Choosing N-representability conditions beyond P, Q and G: 8 electrons in 7 orbitals of borinic acid with its B–O–H5 angle at 80°

Borinic acid (BH₃O, SMILES BO), with its B–O–H5 angle set to 80°. Bond lengths in Å: B–O 1.33; B–H3 1.17; B–H4 1.18. We keep 8 electrons in 7 localized RHF/6-31G orbitals, and freeze the other 8. Filled in the mean field: 1 = σ(B–H4), 2 = σ(B–H3), 3 = π(B–O), 4 = sp(O). Empty: 5 = π*(B–O), 6 = σ*(B–H4), 7 = σ*(B–H3).

H = Σ h_pq E_pq + ½ Σ (pq|rs)(E_pq E_rs − δ_qr E_ps), where E_pq = a_p†a_q + b_p†b_q, and a and b annihilate up and down electrons. Our bounds are for this finite model, defined by these rounded integrals, with h_pq = h_qp, (pq|rs) = (qp|rs) = (rs|pq) and all others zero. Repulsion integrals under 10 were replaced by their mean field. All energies are in millihartree.
h11 = −2943, h22 = −2933, h33 = −3597, h44 = −3858, h55 = −2785, h66 = −2218, h77 = −2203, h12 = −73, h14 = 46, h16 = −256, h17 = 23, h24 = −11, h26 = 7, h27 = −237, h35 = 257, h46 = −86, h47 = 58, h67 = 63
(11|11) = 634, (11|22) = 329, (11|33) = 278, (11|44) = 238, (11|55) = 398, (11|66) = 592, (11|77) = 360, (22|22) = 637, (22|33) = 282, (22|44) = 249, (22|55) = 399, (22|66) = 358, (22|77) = 597, (33|33) = 677, (33|44) = 661, (33|55) = 405, (33|66) = 304, (33|77) = 305, (44|44) = 878, (44|55) = 362, (44|66) = 268, (44|77) = 272, (55|55) = 469, (55|66) = 412, (55|77) = 413, (66|66) = 596, (66|77) = 385, (77|77) = 605
(15|15) = 33, (16|16) = 141, (17|17) = 20, (25|25) = 33, (26|26) = 18, (27|27) = 142, (34|34) = 78, (35|35) = 84, (45|45) = 21, (46|46) = 11, (56|56) = 28, (57|57) = 27, (67|67) = 21
(11|16) = −49, (11|17) = −13, (11|26) = 28, (11|27) = 72, (11|35) = 47, (11|46) = −25, (11|47) = 12, (22|16) = 67, (22|17) = 32, (22|24) = −14, (22|27) = −50, (22|35) = 47, (33|16) = 50, (33|17) = −16, (33|26) = −16, (33|27) = 45, (33|35) = −137, (33|46) = 32, (33|47) = −22, (33|67) = −34, (44|16) = 40, (44|17) = −15, (44|24) = 10, (44|26) = −17, (44|27) = 33, (44|35) = −162, (44|46) = 62, (44|47) = −40, (44|67) = −36, (55|12) = 11, (55|16) = 75, (55|27) = 74, (55|35) = 21, (66|16) = −46, (66|17) = −11, (66|26) = 21, (66|27) = 75, (66|35) = 43, (66|46) = −21, (77|16) = 73, (77|17) = 23, (77|24) = −11, (77|27) = −51, (77|35) = 43
(12|17) = 10, (12|26) = 10, (12|27) = 11, (12|67) = 10, (13|15) = 10, (14|16) = −10, (15|25) = 18, (15|56) = 28, (15|57) = 15, (16|27) = 22, (16|35) = 11, (16|67) = −11, (17|67) = 16, (23|25) = 10, (25|56) = 15, (25|57) = 27, (26|67) = 15, (27|35) = 12, (34|45) = −37, (35|46) = −18, (35|47) = 11, (56|57) = 13

How cheaply can we bound the energy E of the lowest singlet to within 0.15? The variational 2-RDM (two-electron reduced density matrix) lower bound, or bootstrap, is a semidefinite program. Its unknowns are the one- and two-body moments (expectation values), and it minimizes ⟨H⟩ under conditions that the true state meets. The moments that it finds, the minimizer, need not be those of any state. They can be taken real, and averaged over spin rotations and the changes of orbitals' signs that leave H unchanged. We start with the sum rules ⟨N⟩ = 8, ⟨E_pq N⟩ = 8⟨E_pq⟩ and ⟨S²⟩ = 0, and with ⟨O†O⟩ ≥ 0 for every O that removes two electrons (the P condition), adds two (Q) or moves one (G). At each step we try further conditions, going on to larger ones, up to a limit, if none gains much. We shortlist them by their results, and from that list keep the cheapest that meets the target, or else the cheapest that gains at least half as much as the best.

For orbital 1, say, α1 = a1†a1, β1 = b1†b1, α1′ = 1 − α1, n1 = E11, m1 = 2 − n1, S1 is its spin, and z1, s1 and d1 project on zero, single and double occupation. A configuration lists the number of electrons in each orbital. The upper bound comes from a trial state, here the lowest singlet eigenvector, at −15879.059. Its main configurations, with their weights rounded down, are 2222000 97.5%, 2022002 0.66%, 0222020 0.66%, 2202200 0.59%, 2212100 0.11%, 1122200 0.06%. Numbers are computed in floating point unless they are called proved. Proved bounds are rounded outwards. Unproved energies and gains can be off by 1 in their last digit, as we round them so that they add up. Working uses the printed numbers, an expectation value given without working uses the unrounded moments, and a 0 may be a small number rounded.

Step 1. P, Q and G give −15882.405, which leaves a gap of 3.346. We show a few of the moments, rounded, in units of 10⁻⁵. We mostly pick ones that differ a lot from the trial state's, or that a test below depends on.
moment | meaning | trial state | minimizer
z1 | σ(B–H4) empty | 739 | 846
m2n7 | holes in σ(B–H3) times electrons in σ*(B–H3) | 2785 | 3145
m4n7 | holes in sp(O) times electrons in σ*(B–H3) | 17 | 158
n5n6 | electrons in π*(B–O) times electrons in σ*(B–H4) | 80 | 1532
n5n7 | electrons in π*(B–O) times electrons in σ*(B–H3) | 62 | 1662
S1·S2 | spin correlation of σ(B–H4) and σ(B–H3) | −55 | 28
E51E52 | electrons from σ(B–H4) to π*(B–O) and from σ(B–H3) to π*(B–O) | −3612 | −6587
Against the trial state, the minimizer changes the terms of H that move no electrons by +5.42. Among the others, it saves most on moving two electrons from σ(B–H4) and σ(B–H3) to π*(B–O) (−1.07), then a pair from σ(B–H4) to σ*(B–H4) (−0.83), then an electron from π(B–O) to π*(B–O) (−0.81).
With K = n5 + n6 + n7 electrons excited, ⟨K(K − 1)⟩/⟨K⟩ would be 1 for double excitations alone. It is 1.01 in the trial state and 2.33 in the minimizer, whose excitations come in larger bunches.

Erdahl's T1 condition is ⟨O†O + OO†⟩ ≥ 0 for any sum O of products of three annihilators. The three-body terms cancel. T2 is like T1, but for products of a creator followed by two annihilators. The negative eigenvalues of the whole T1 matrix, over spin orbitals, add up to −10674 in those units, with most weight on products of the orbitals 156 (9%), 257 (8%), 136 (7%) and 237 (7%). Those of T2 add up to −56446, led by 3†16 (3%), 5†27 (2%), 5†16 (2%) and 3†27 (2%).

To find the numbered tests, we scan thousands of simple inequalities at the minimizer, and pick a few that it breaks, favouring short ones with a large estimated gain. For contrast, we sometimes add one that it meets.

(1) This tests the amplitude for moving two electrons from σ(B–H4) and σ(B–H3) to π*(B–O) with the T2 operators u = b1†a1a5, v = b2†a2a5 and w = b5†a1a2, writing (u,v) for ⟨u†v + vu†⟩.
(u,u) = ⟨α1β1′α5 + α1′β1α5′⟩ = ⟨α1′ − α1′β1′ − α1′α5 + β1′α5⟩ = 869 − 846 − 494 + 500 = 29
(v,v) = ⟨α2β2′α5 + α2′β2α5′⟩ = ⟨α2′ − α2′β2′ − α2′α5 + β2′α5⟩ = 896 − 853 − 522 + 533 = 54
(w,w) = ⟨α1α2β5′ + α1′α2′β5⟩ = ⟨1 − α1′ − α2′ − β5 + α1′α2′ + α1′β5 + α2′β5⟩ = 100000 − 869 − 896 − 1217 + 340 + 500 + 533 = 98391
(u,v) = ⟨−a1†b2†b1a2⟩ = 19
(u,w) = ⟨−a5†b5†b1a2⟩ = 3293
(v,w) = ⟨a5†b5†b2a1⟩ = −3293
For O = 20u − 18v − w, (O,O) = 400(29) + 324(54) + 98391 − 720(19) − 40(3293) + 36(−3293) = −136461, which is impossible. The trial state gives 35008.

(2) X = α2′ + α4′ − α7 takes integer values, so X(X − 1) ≥ 0.
⟨½X(X − 1)⟩ = ⟨α7 + α2′α4′ − α2′α7 − α4′α7⟩ = 796 + 17 − 793 − 57 = −37, which is impossible. The trial state gives 8. Mixing in 37/45 ≈ 82% of the trial state would repair it, so alone it can close at most that much of the gap.

(3) W = S1·S3 − S1·S2 vanishes unless σ(B–H4) has an unpaired electron. If only orbital 3 has one too, W ≥ −¾, and if only 2 has, W ≥ −¼. If both have, W is 0 in the quartet and ±½√3 in the doublets. So, rounding down, W ≥ −⅞ s1.
⟨⅞ s1 + S1·S3 − S1·S2⟩ = ⅞(46) + (−60) − 28 ≈ −48, which is impossible. The trial state gives 164.

T2′ extends T2 by letting each of its two squares add its own single annihilators, on any of the same orbitals, to O. Braces limit O to some orbitals. Three sets in braces give the orbitals for each of O's three factors. We can ask that a few orbitals have a positive reduced density matrix, with only the electron numbers and spins that the other orbitals can complete. Its higher moments are new unknowns, shared with any other condition on those orbitals.
A condition's cost is its number of Lagrange multipliers: one for an equation or inequality, and r(r + 1)/2 for each spin block with r rows, which makes 3724 for P, Q and G. Its least eigenvalue is that of its matrix at the current minimizer, in the moments' units, with a row for each distinct product of operators. Its gain is the rise in the bound when we add it and solve again. A density matrix has a row for each allowed state. Higher moments are chosen to make the least eigenvalue as large as possible, even where kept conditions share them.
To search for good orbitals for a type of condition, we estimate the gains of many choices, solve with up to three of the most promising, and list the best. Other candidates may just take the orbitals of a numbered test. In all we solve with 17 conditions, and list 11.
condition | cost | least eigenvalue | gain
(2) alone | 1 | – | 0.090
density matrix of {1,2,3} | 105 | −19 | 0.353
density matrix of {2,4,7} | 105 | −2.3 | 0.151
density matrix of {1,2,6} | 105 | −27 | 0.968
(3) for every choice of orbitals | 210 | – | 0.018
(1) for every choice of orbitals | 210 | – | 0.435
T1 on {1,2,5,7} | 220 | −174 | 0.432
density matrices of {1,2,3}, {1,2,6} and {1,2,7} | 315 | −31 | 1.421
T2 on {1,2,5} | 423 | −313 | 0.547
T2′ on {1,2}†{6,7}{1,2,6,7} | 583 | −215 | 0.665
T1 on {1,5,7}{2,5,6}{1,2,6,7} | 721 | −279 | 1.431
We keep the density matrix of {1,2,6}, and the gap falls to 2.378.

Step 2. The unit is now 10⁻⁴.
moment | meaning | trial state | minimizer
m2n7 | holes in σ(B–H3) times electrons in σ*(B–H3) | 278 | 309
m3n7 | holes in π(B–O) times electrons in σ*(B–H3) | 6 | 122
n5n7 | electrons in π*(B–O) times electrons in σ*(B–H3) | 6 | 134
E53² | a pair from π(B–O) to π*(B–O) | −1542 | −1655
E31E32 | electrons from σ(B–H4) to π(B–O) and from σ(B–H3) to π(B–O) | 28 | 40
⟨K(K − 1)⟩/⟨K⟩ is 2.03, against 1.01 in the trial state.

The negative eigenvalues of T1 add up to −828, led by 156 (11%), 237 (10%), 257 (10%) and 136 (8%). Those of T2 add up to −3939, led by 5†37 (3%), 5†27 (3%), 3†27 (3%) and 3†16 (3%).

(4) This tests the amplitude for moving two electrons from σ(B–H4) and σ(B–H3) to π(B–O) with the T2 operators u = b1†a1a3, v = b2†a2a3 and w = b3†a1a2.
(u,u) = ⟨α1β1′α3 + α1′β1α3′⟩ = ⟨β1′ − α1′β1′ + α1′α3′ − β1′α3′⟩ = 89 − 84 + 25 − 29 = 1
(v,v) = ⟨α2β2′α3 + α2′β2α3′⟩ = ⟨β2′ − α2′β2′ + α2′α3′ − β2′α3′⟩ = 84 − 82 + 28 − 28 = 2
(w,w) = ⟨α1α2β3′ + α1′α2′β3⟩ = ⟨β3′ + α1′α2′ − α1′β3′ − α2′β3′⟩ = 89 + 13 − 29 − 28 = 45
(u,v) = ⟨−a1†b2†b1a2⟩ = −1
(u,w) = ⟨−a3†b3†b1a2⟩ = −20
(v,w) = ⟨a3†b3†b2a1⟩ = 20
For O = 2u − 2v + w, (O,O) = 4(1) + 4(2) + 45 − 8(−1) + 4(−20) − 4(20) = −95, which is impossible. The trial state gives 38. So alone it can close at most 95/133 ≈ 71% of the gap.

(5) This tests the amplitude for moving two electrons from σ(B–H4) and σ*(B–H4) to σ(B–H3) and σ*(B–H3) with the T1 operators u = a1a4a6 and v = a2a4a7.
(u,u) = ⟨α1α4α6 + α1′α4′α6′⟩ = ⟨α6 + α1′α4′ − α1′α6 − α4′α6⟩ = 79 + 3 − 78 − 7 = −3, which is already impossible
(v,v) = ⟨α2α4α7 + α2′α4′α7′⟩ = ⟨α7 + α2′α4′ − α2′α7 − α4′α7⟩ = 79 + 3 − 78 − 6 = −2, which is already impossible
(u,v) = ⟨a2†a7†a6a1⟩ = 0
For O = u − v, (O,O) = −3 + (−2) − 2(0) = −5, which is impossible. The trial state gives 1.5. So alone it can close at most 5/6.5 ≈ 77% of the gap.

Doublet or quartet limits O to that spin.
We solve with 15 conditions, and list 9.
condition | cost | least eigenvalue | gain
(5) alone | 1 | – | 0.152
(4) alone | 1 | – | 0.119
(4) with any coefficients | 6 | −11 | 0.119
T1 on {4}{1,2}{6,7} | 46 | −3.9 | 0.309
T2′ on {6,7}†{3}{6,7} | 115 | −19 | 0.122
quartet T1 on {1,2,3,4,6,7} | 210 | −11 | 0.535
T1 on {1,2,5,6} | 220 | −7.6 | 0.341
density matrices of {1,2,7}, {2,5,7} and {3,6,7} | 315 | −2.2 | 0.744
T1 on {3,4}{1,2,6}{5,6,7} | 731 | −21 | 0.548
We keep quartet T1 on {1,2,3,4,6,7}, and the gap falls to 1.843.

Step 3. The unit is now 10⁻⁵.
moment | meaning | trial state | minimizer
m2m3 | holes in σ(B–H3) times holes in π(B–O) | 42 | 1034
m2n5 | holes in σ(B–H3) times electrons in π*(B–O) | 445 | 1402
m2n7 | holes in σ(B–H3) times electrons in σ*(B–H3) | 2785 | 3069
n5n7 | electrons in π*(B–O) times electrons in σ*(B–H3) | 62 | 1170
E53² | a pair from π(B–O) to π*(B–O) | −15422 | −16004
⟨K(K − 1)⟩/⟨K⟩ is 1.90, against 1.01 in the trial state.

The negative eigenvalues of T1 add up to −5105, led by 257 (9%), 156 (7%), 237 (7%) and 136 (7%). Those of T2 add up to −30858, led by 3†27 (4%), 5†35 (3%), 5†27 (3%) and 3†16 (2%).

(6) Let T = S1 + S3 + S5, the spin of σ(B–H4), π(B–O) and π*(B–O), and X = s3 − s1 − s5. If just 3 is singly occupied, X = 1 and a spin is left over, so T² ≥ ¾. Otherwise X ≤ 0. So T² ≥ ¾X.
⟨T² − ¾X⟩ = ⟨(3/2) s1 + (3/2) s5 + 2 S1·S3 + 2 S1·S5 + 2 S3·S5⟩ = (3/2)(112) + (3/2)(220) + 2(−35) + 2(2) + 2(−180) = 72, so it holds. The trial state gives 191.

(7) This tests the amplitude for moving a pair from π(B–O) to π*(B–O) with the T1 operators u = a2a7b7, v = a2a5b5 and w = a2a3b3.
(u,u) = ⟨α2α7β7 + α2′α7′β7′⟩ = ⟨α2′ − α2′α7 − α2′β7 + α7β7⟩ = 836 − 779 − 756 + 732 = 33
(v,v) = ⟨α2α5β5 + α2′α5′β5′⟩ = ⟨α2′ − α2′α5 − α2′β5 + α5β5⟩ = 836 − 351 − 350 + 918 = 1053
(w,w) = ⟨α2α3β3 + α2′α3′β3′⟩ = ⟨1 − α2′ − α3′ − β3′ + α2′α3′ + α2′β3′ + α3′β3′⟩ = 100000 − 836 − 846 − 846 + 261 + 256 + 667 = 98656
(u,v) = ⟨a7†b7†b5a5⟩ = 217
(u,w) = ⟨a7†b7†b3a3⟩ = 344
(v,w) = ⟨a5†b5†b3a3⟩ = −8002
For O = 20u − 10v − w, (O,O) = 400(33) + 100(1053) + 98656 − 400(217) − 40(344) + 20(−8002) = −43444, which is impossible. The trial state gives 45594.

We solve with 13 conditions, and list 7.
condition | cost | least eigenvalue | gain
(7) with any coefficients | 6 | −89 | 0.092
T1 on {2}{3,5,7}{3,5,7} | 51 | −90 | 0.110
density matrix of {1,2,7} | 105 | −8.6 | 0.277
density matrices of {1,2,7} and {2,3,7} | 210 | −19 | 0.407
T1 on {5}{2,3,5}{1,2,6,7} | 218 | −130 | 0.197
quartet T2 on {1,2,6,7} | 300 | −88 | 0.407
quartet T1 | 630 | −36 | 0.143
We keep the density matrix of {1,2,7}, and the gap falls to 1.566.

Step 4.
moment | meaning | trial state | minimizer
d5 | π*(B–O) doubly occupied | 804 | 902
m2m3 | holes in σ(B–H3) times holes in π(B–O) | 42 | 1009
n5n7 | electrons in π*(B–O) times electrons in σ*(B–H3) | 62 | 1058
S3·S5 | spin correlation of π(B–O) and π*(B–O) | −146 | −180
E53² | a pair from π(B–O) to π*(B–O) | −15422 | −16020
Against the trial state, the minimizer changes the terms of H that move no electrons by +3.03. Among the others, it saves most on moving a pair from π(B–O) to π*(B–O) (−0.50), then a pair from σ(B–H4) to σ*(B–H4) (−0.42), then an electron from π(B–O) to π*(B–O) (−0.40).
⟨K(K − 1)⟩/⟨K⟩ is 1.80, against 1.01 in the trial state.

The negative eigenvalues of T1 add up to −4145, led by 156 (9%), 136 (9%), 257 (8%) and 237 (7%). Those of T2 add up to −26403, led by 3†27 (3%), 5†35 (3%), 3†16 (3%) and 3†35 (3%).

(8) The spin of π(B–O) can couple to π*(B–O) only while that holds one electron, and S3·S5 is −¾ in a singlet and ¼ in a triplet. So S3·S5 ≥ −¾ s5.
⟨¾ s5 + S3·S5⟩ = ¾(218) + (−180) = −16.5, which is impossible. The trial state gives 0.4.

(9) This tests the amplitude for moving two electrons from σ(B–H4) and σ(B–H3) to π*(B–O) with the T2 operators u = a2†a3a5, v = a1†a3a5, w = b5†b1a3 and x = b5†b2a3.
(u,u) = ⟨α2′α3α5 + α2α3′α5′⟩ = ⟨α3′ − α2′α3′ + α2′α5 − α3′α5⟩ = 90
(v,v) = ⟨α1′α3α5 + α1α3′α5′⟩ = ⟨α3′ − α1′α3′ + α1′α5 − α3′α5⟩ = 95
(w,w) = ⟨β1α3β5′ + β1′α3′β5⟩ = ⟨1 − β1′ − α3′ − β5 + β1′α3′ + β1′β5 + α3′β5⟩ = 98532
(x,x) = ⟨β2α3β5′ + β2′α3′β5⟩ = ⟨1 − β2′ − α3′ − β5 + β2′α3′ + β2′β5 + α3′β5⟩ = 98611
(u,v) = ⟨a2†a1α3′ − a2†a1α5⟩ = 30
(u,w) = ⟨−a5†b5†b1a2⟩ = 1901
(u,x) = ⟨−a5†b5†b2a2⟩ = 2861
(v,w) = ⟨−a5†b5†b1a1⟩ = 2726
(v,x) = ⟨−a5†b5†b2a1⟩ = 1901
(w,x) = ⟨b2†b1 − b2†b1α3′ − b2†b1β5⟩ = 36
For O = 20u + 18v − w − x, (O,O) = 400(90) + 324(95) + 98532 + 98611 + 720(30) − 40(1901) − 40(2861) − 36(2726) − 36(1901) + 2(36) = −71457, which is impossible. The trial state gives 9589.

We solve with 17 conditions, and list 9.
condition | cost | least eigenvalue | gain
(8) alone | 1 | – | 0.009
(9) alone | 1 | – | 0.174
(9) with any coefficients | 10 | −101 | 0.207
(8) for every choice of orbitals | 42 | – | 0.009
quartet T2 on {2,6,7} | 45 | −45 | 0.048
density matrix of {2,5,7} | 105 | −11 | 0.178
quartet T1 on {1,2,3,5,6,7} | 210 | −18 | 0.049
density matrices of {1,2,3}, {1,6,7} and {2,5,7} | 315 | −11 | 0.312
T1 on {1,2,5}{5,6,7}{1,2,6,7} | 721 | −89 | 0.521
We keep the density matrices of {1,2,3}, {1,6,7} and {2,5,7}, and the gap falls to 1.254.

Step 5. The unit is now 10⁻⁴.
moment | meaning | trial state | minimizer
z1 | σ(B–H4) empty | 74 | 78
m1m3 | holes in σ(B–H4) times holes in π(B–O) | 4 | 98
n5n6 | electrons in π*(B–O) times electrons in σ*(B–H4) | 8 | 108
E53² | a pair from π(B–O) to π*(B–O) | −1542 | −1598
E51E25 | electrons from σ(B–H4) to π*(B–O) and from π*(B–O) to σ(B–H3) | 18 | −2
⟨K(K − 1)⟩/⟨K⟩ is 1.57, against 1.01 in the trial state.

The negative eigenvalues of T1 add up to −252, led by 156 (10%), 237 (8%), 257 (8%) and 136 (7%). Those of T2 add up to −1707, led by 3†16 (4%), 5†35 (3%), 5†16 (3%) and 1†35 (3%).

(10) This tests the amplitude for moving two electrons from σ(B–H3) and σ*(B–H4) to σ(B–H4) and σ*(B–H3) with the T2 operators u = b1†a1a2, v = b1†a1a6, w = b5†a1a5 and x = b6†a1a7.
(u,u) = ⟨α1β1′α2 + α1′β1α2′⟩ = ⟨β1′ − α1′β1′ + α1′α2′ − β1′α2′⟩ = 2
(v,v) = ⟨α1β1′α6 + α1′β1α6′⟩ = ⟨α1′ − α1′β1′ − α1′α6 + β1′α6⟩ = 3
(w,w) = ⟨α1α5β5′ + α1′α5′β5⟩ = ⟨α5 − α1′α5 + α1′β5 − α5β5⟩ = 12
(x,x) = ⟨α1β6′α7 + α1′β6α7′⟩ = ⟨α7 + α1′β6 − α1′α7 − β6α7⟩ = 138
(u,v) = ⟨−a6†a2α1′ + a6†a2β1′⟩ = 0
(u,w) = ⟨−a2†b5†b1a5⟩ = 3
(u,x) = ⟨−a7†b1†b6a2⟩ = −22
(v,w) = ⟨−a6†b5†b1a5⟩ = 4
(v,x) = ⟨−a6†b6†b1a7⟩ = −2
(w,x) = ⟨−a7†b5†b6a5⟩ = 1
For O = 7u + 2v − 2w + x, (O,O) = 49(2) + 4(3) + 4(12) + 138 + 28(0) − 28(3) + 14(−22) − 8(4) + 4(−2) − 4(1) = −140, which is impossible. The trial state gives 94. So alone it can close at most 140/234 ≈ 60% of the gap.

We solve with 34 conditions, and list 12. From a long list like this one we also drop some at random, but never the best of all.
condition | cost | least eigenvalue | gain
(10) alone | 1 | – | 0.037
T1 on {1,2,5,6} | 220 | −4.0 | 0.091
quartet T2 on {1,2,3,5} | 300 | −6.7 | 0.145
T2 on {1,5,6}†{1}{2,5,6,7} | 378 | −2.8 | 0.056
T1 on {1,2,5}{5,6,7}{1,2,6,7} | 721 | −5.3 | 0.257
T1 on {1,2,5,6,7} | 875 | −5.3 | 0.274
quartet T2 on {1,2,3,6,7} | 1275 | −14 | 0.345
T1 on {1,2,5}{3,6,7}{1,2,3,5,6} | 1497 | −9.8 | 0.310
density matrices of {1,2,3,5} and {1,2,5,6} | 1804 | −0.72 | 0.519
quartet T2 on {1,2,3,5}†{1,3,5,6,7}{2,3,5,6,7} | 1830 | −10 | 0.338
T1 on {1,2,3,5,6,7} | 2695 | −16 | 0.459
T2 on {1,2,3,5,6,7}†{1,3,5}{1,3,6} | 4236 | −16 | 0.210
We keep T1 on {1,2,5,6,7}, and the gap falls to 0.980.

Step 6. The unit is now 10⁻⁵.
moment | meaning | trial state | minimizer
z4 | sp(O) empty | 10 | 22
m1m3 | holes in σ(B–H4) times holes in π(B–O) | 36 | 586
n5n6 | electrons in π*(B–O) times electrons in σ*(B–H4) | 80 | 723
E53 | an electron from π(B–O) to π*(B–O) | 4377 | 4665
E74n6 | an electron from sp(O) to σ*(B–H3), times electrons in σ*(B–H4) | 30 | 340
⟨K(K − 1)⟩/⟨K⟩ is 1.37, against 1.01 in the trial state.

The negative eigenvalues of T1 add up to −1200, led by 237 (11%), 156 (10%), 136 (10%) and 356 (6%). Those of T2 add up to −8813, led by 3†16 (4%), 6†16 (3%), 5†16 (3%) and 3†35 (3%).

(11) This tests the amplitude for moving an electron from σ*(B–H4) to σ*(B–H3) with the T2 operators u = b4†a4a6, v = b4†a4a7, w = b2†a2a4 and x = b7†a4a6.
(u,u) = ⟨α4β4′α6 + α4′β4α6′⟩ = ⟨α4′ − α4′β4′ − α4′α6 + β4′α6⟩ = 63 − 22 − 55 + 28 = 14
(v,v) = ⟨α4β4′α7 + α4′β4α7′⟩ = ⟨α4′ − α4′β4′ − α4′α7 + β4′α7⟩ = 63 − 22 − 40 + 14 = 15
(w,w) = ⟨α2β2′α4 + α2′β2α4′⟩ = ⟨β2′ − α2′β2′ + α2′α4′ − β2′α4′⟩ = 842 − 773 + 22 − 12 = 79
(x,x) = ⟨α4α6β7′ + α4′α6′β7⟩ = ⟨α6 − α4′α6 + α4′β7 − α6β7⟩ = 766 − 55 + 14 − 39 = 686
(u,v) = ⟨−a7†a6α4′ + a7†a6β4′⟩ = −(−11) + 9 = 20
(u,w) = ⟨a6†b2†b4a2⟩ = −11
(u,x) = ⟨b7†b4α4′ − b7†b4α6⟩ = −3 − 85 = −88
(v,w) = ⟨a7†b2†b4a2⟩ = 0
(v,x) = ⟨−a7†b7†b4a6⟩ = 2
(w,x) = ⟨a2†b7†b2a6⟩ = −5
For O = 8u − 6v + w + x, (O,O) = 64(14) + 36(15) + 79 + 686 − 96(20) + 16(−11) + 16(−88) − 12(0) − 12(2) + 2(−5) = −1337, which is impossible. The trial state gives 803.

We solve with 10 conditions, and list 7.
condition | cost | least eigenvalue | gain
T2 on {2,4,7}†{4}{2,6,7} | 216 | −13 | 0.017
density matrix of {1,4,6,7} | 902 | −0.87 | 0.156
density matrices of {1,2,3,5} and {1,2,5,6} | 1804 | −4.0 | 0.292
T1 on {1,2,3,5,6,7} | 2695 | −65 | 0.185
T1 on {5,6,7}{1,3,4,6,7}{1,2,3,4,5,7} | 4412 | −56 | 0.207
quartet T2 on {2,3,4,5,7}†{1,3,4,5,6,7}{2,3,4,5,6,7} | 5565 | −46 | 0.267
all of T1 | 6958 | −71 | 0.448
We keep the density matrices of {1,2,3,5} and {1,2,5,6}, and the gap falls to 0.688.

Step 7.
moment | meaning | trial state | minimizer
z4 | sp(O) empty | 10 | 23
m4n7 | holes in sp(O) times electrons in σ*(B–H3) | 17 | 111
n5n7 | electrons in π*(B–O) times electrons in σ*(B–H3) | 62 | 199
E53 | an electron from π(B–O) to π*(B–O) | 4377 | 4589
E74n6 | an electron from sp(O) to σ*(B–H3), times electrons in σ*(B–H4) | 30 | 290
Against the trial state, the minimizer changes the terms of H that move no electrons by +1.48. Among the others, it saves most on moving an electron from π(B–O) to π*(B–O) (−0.22), then a pair from σ(B–H4) to σ*(B–H4) (−0.16), then two electrons from π(B–O) and sp(O) to π*(B–O) and σ*(B–H4) (−0.16).

The negative eigenvalues of T1 add up to −788, led by 456 (8%), 237 (8%), 156 (8%) and 257 (6%). Those of T2 add up to −4780, led by 5†27 (4%), 1†46 (3%), 6†27 (3%) and 7†16 (3%).

(12) This tests the amplitude for moving an electron from σ*(B–H4) to σ*(B–H3) with the T2 operators u = b4†a4a6, v = b4†a4a7, w = b6†a6a7 and x = b7†a4a6.
(u,u) = ⟨α4β4′α6 + α4′β4α6′⟩ = ⟨α4′ − α4′β4′ − α4′α6 + β4′α6⟩ = 53 − 23 − 44 + 21 = 7
(v,v) = ⟨α4β4′α7 + α4′β4α7′⟩ = ⟨α4′ − α4′β4′ − α4′α7 + β4′α7⟩ = 53 − 23 − 38 + 18 = 10
(w,w) = ⟨α6β6′α7 + α6′β6α7′⟩ = ⟨β6 − α6β6 + α6α7 − β6α7⟩ = 752 − 704 + 44 − 39 = 53
(x,x) = ⟨α4α6β7′ + α4′α6′β7⟩ = ⟨α6 − α4′α6 + α4′β7 − α6β7⟩ = 752 − 44 + 18 − 39 = 687
(u,v) = ⟨−a7†a6α4′ + a7†a6β4′⟩ = −(−10) + 4 = 14
(u,w) = ⟨a7†b4†b6a4⟩ = −14
(u,x) = ⟨b7†b4α4′ − b7†b4α6⟩ = −2 − 75 = −77
(v,w) = ⟨−a4†b6†b4a6⟩ = −23
(v,x) = ⟨−a7†b7†b4a6⟩ = 9
(w,x) = ⟨a7†b7†b6a4⟩ = −9
For O = 10u − 7v − w + x, (O,O) = 100(7) + 49(10) + 53 + 687 − 140(14) − 20(−14) + 20(−77) + 14(−23) − 14(9) − 2(−9) = −1720, which is impossible. The trial state gives 800.

We solve with 8 conditions, and list 6.
condition | cost | least eigenvalue | gain
density matrix of {4,6,7} | 105 | −0.95 | 0.022
(12) for every choice of orbitals | 210 | – | 0.011
density matrices of {1,4,6}, {2,4,7}, {2,6,7} and {4,6,7} | 420 | −1.4 | 0.091
T1 on {1,2,4,5,6,7} | 2695 | −20 | 0.093
all of T1 | 6958 | −40 | 0.257
quartet T2 | 10878 | −37 | 0.357
We keep all of T1, and the gap falls to 0.431.

Step 8.
moment | meaning | trial state | minimizer
d5 | π*(B–O) doubly occupied | 804 | 834
m2n5 | holes in σ(B–H3) times electrons in π*(B–O) | 445 | 563
n5n7 | electrons in π*(B–O) times electrons in σ*(B–H3) | 62 | 161
E56E75 | electrons from σ*(B–H4) to π*(B–O) and from π*(B–O) to σ*(B–H3) | 12 | 44
E71E62 | electrons from σ(B–H4) to σ*(B–H3) and from σ(B–H3) to σ*(B–H4) | 1818 | 2631

The whole T1 matrix has hardly any negative part. The negative eigenvalues of T2 add up to −1519, led by 1†46 (4%), 6†16 (3%), 6†27 (3%) and 2†27 (3%).

(13) The spin of sp(O) can't pair fully with σ*(B–H4) and σ*(B–H3) at once. They have spin j ≤ 1, and its product with a spin ½ is at least −(j + 1)/2. So S4·(S6 + S7) ≥ −s4.
⟨s4 + S4·S6 + S4·S7⟩ = 58 + (−33) + (−18) = 7, so it holds. The trial state gives 14.7.

(14) This tests the amplitude for moving an electron from σ*(B–H4) to σ*(B–H3) with the T2 operators u = b3†a3a6, v = b3†a3a7, w = b5†a5a6 and x = b5†a5a7.
(u,u) = ⟨α3β3′α6 + α3′β3α6′⟩ = ⟨α3′ − α3′β3′ − α3′α6 + β3′α6⟩ = 719 − 614 − 29 + 27 = 103
(v,v) = ⟨α3β3′α7 + α3′β3α7′⟩ = ⟨α3′ − α3′β3′ − α3′α7 + β3′α7⟩ = 719 − 614 − 32 + 31 = 104
(w,w) = ⟨α5β5′α6 + α5′β5α6′⟩ = ⟨β5 − α5β5 + α5α6 − β5α6⟩ = 939 − 834 + 38 − 37 = 106
(x,x) = ⟨α5β5′α7 + α5′β5α7′⟩ = ⟨β5 − α5β5 + α5α7 − β5α7⟩ = 939 − 834 + 39 − 42 = 102
(u,v) = ⟨−a7†a6α3′ + a7†a6β3′⟩ = −(−10) + (−15) = −5
(u,w) = ⟨−a3†b5†b3a5⟩ = −102
(u,x) = 0
(v,w) = 0
(v,x) = ⟨−a3†b5†b3a5⟩ = −102
(w,x) = ⟨a7†a6α5 − a7†a6β5⟩ = −18 − (−13) = −5
For O = u + v + w + x, (O,O) = 103 + 104 + 106 + 102 + 2(−5) + 2(−102) + 2(0) + 2(0) + 2(−102) + 2(−5) = −13, which is impossible. The trial state gives 0.7.

condition | cost | least eigenvalue | gain
(13) for every choice of orbitals | 105 | – | 0.000
density matrices of {1,2,4}, {1,4,6}, {2,6,7} and {4,6,7} | 420 | −0.37 | 0.024
quartet T1 | 630 | 0 | 0.000
density matrix of {3,5,6,7} | 902 | −0.16 | 0.014
quartet T2 on {1,2,4,5,6,7}†{1,3,4,5,6,7}{2,3,4,5,6,7} | 8001 | −19 | 0.155
quartet T2 | 10878 | −19 | 0.168
all of T2 | 69874 | −32 | 0.399
We keep all of T2, and the gap falls to 0.032.

These eight additions cost 80246, and meet the target. Leaving out each addition in turn would lose 0.000, 0.000, 0.000, 0.000, 0.000, 0.000, 0.000 and 0.399. So all of T1, the costliest that the target can spare, could now be dropped, which would save 6958 and leave a gap of 0.032. For comparison, P, Q and G would leave 0.671 with all of T1 at a cost of 6958, or 0.032 with all of T2′ at a cost of 74781.

For the conditions that we kept, the Lagrange multipliers write H as a constant plus terms with nonnegative expectation values (a sum-of-squares certificate, too long to print). Rounding them and the trial state, checking in exact arithmetic and rounding the result outwards proves −15879.091 ≤ E ≤ −15879.059.
Evaluating the certificate in the trial state shows where the remaining gap is, rounded so as to add up: 0.003 in P, 0.004 in Q, 0.006 in G and 0.019 in all of T2. The other conditions have under 0.001 each.